An electron in a layer with a Coulomb-like wall potential, an electric field and a Neumann wall: local-energy bounds

In effective atomic units, H = −½ d²/dz² − 0.5/z + 0.02z acts in the 1D continuum region 0 < z < 10, with ψ = 0 at z = 0 and ∂ψ/∂z = 0 at z = 10. The electric force is 0.02, towards the left wall. Bound E, the second level, from both sides.

Bounds are rounded outwards (lower ones down, upper ones up). Gaps come from the printed numbers.

Put z = 10x and write ψ = f(x). On 0 < x < 1,
  Hf = [−x f″ − (10 − 40x²)f]/(200x).
The boundary conditions are f(0) = 0 and f′(1) = 0. Any such f with one simple node and a bounded local energy e = Hf/f is the second eigenfunction of H − e, with eigenvalue 0, so E lies between the extremes of e. The node is put at x = 1/3. For e to stay finite, f needs f″(0) = −10f′(0) and f″(1/3) = 0.

The simplest choice is f = x − 5x² + 7x³ − 3x⁴ = x(1 − 3x)(1 − 2x + x²). It has a multiple zero at an end, and gives no two-sided bound.

Degree 7 allows:
  f = x(1 − 3x)(174 − 348x + 78x² + 335x³ − 322x⁴ + 91x⁵) = 174x − 870x² + 1122x³ + 101x⁴ − 1327x⁵ + 1057x⁶ − 273x⁷,
  f′ = 174 − 1740x + 3366x² + 404x³ − 6635x⁴ + 6342x⁵ − 1911x⁶,
  f″ = −1740 + 6732x + 1212x² − 26540x³ + 31710x⁴ − 11466x⁵,
  200x·Hf = 1968x² − 5472x³ − 9270x⁴ + 26440x⁵ + 4936x⁶ − 50350x⁷ + 42280x⁸ − 10920x⁹,
  e = (984 + 216x − 3987x² + 1259x³ + 6245x⁴ − 6440x⁵ + 1820x⁶)/(17400 − 34800x + 7800x² + 33500x³ − 32200x⁴ + 9100x⁵).
Expand both polynomials in x^j(1 − x)^(6 − j):
j | numerator | denominator | ratio
0 | 984 | 17400 | 0.0566
1 | 6120 | 69600 | 0.0879
2 | 11853 | 94800 | 0.1250
3 | 7151 | 64700 | 0.1105
4 | 3020 | 28100 | 0.1075
5 | 863 | 6800 | 0.1269
6 | 97 | 800 | 0.1213
The denominators are positive, so f has no other zero and e is a weighted mean of the ratios. Rows 0 and 5, rounded outwards, prove 0.0565 ≤ E ≤ 0.1270.

The next level is Δ ≈ 0.143 higher. Polynomials that share a numerical solution's node, near x = 0.3126, are fitted to flatten e about its energy. Checked exactly, they give:
degree | lower | upper | gap/Δ | seconds
6 | 0.02 | 0.20 | 1.3 | 0.008
8 | 0.1089 | 0.1126 | 0.026 | 0.01
10 | 0.10987 | 0.11010 | 0.0016 | 0.02
12 | 0.109971 | 0.109983 | 8.4e-5 | 0.03
15 | 0.109976539 | 0.109976583 | 3.1e-7 | 0.05

At E ≈ 0.1100 the eigenfunction's series begins x − 5x² + 4.67x³ + 8.61x⁴ − 19.4x⁵, and f/174 begins x − 5x² + 6.45x³ + 0.580x⁴ − 7.63x⁵. The printed f of degree 7 has ⟨z⟩ ≈ 6.754, against 6.590 for the eigenfunction (both uncertified). Its bounds are 0.49 Δ apart, while its mean energy is only 0.0015 Δ above E (from unrounded values). With the node held at 1/3, the fit of degree 15 gives only 0.062 ≤ E ≤ 0.118, a gap of 0.39 Δ.

Local-energy bounds on the same level as the outer wall moves:
outer wall's z | lower | upper
7 | 0.11037 | 0.11038
9 | 0.10469 | 0.10470
10 | 0.10997 | 0.10998
13 | 0.12249 | 0.12250
Enlarging the cavity from 9 to 10 raises the level, which couldn't happen with ψ = 0 on that wall.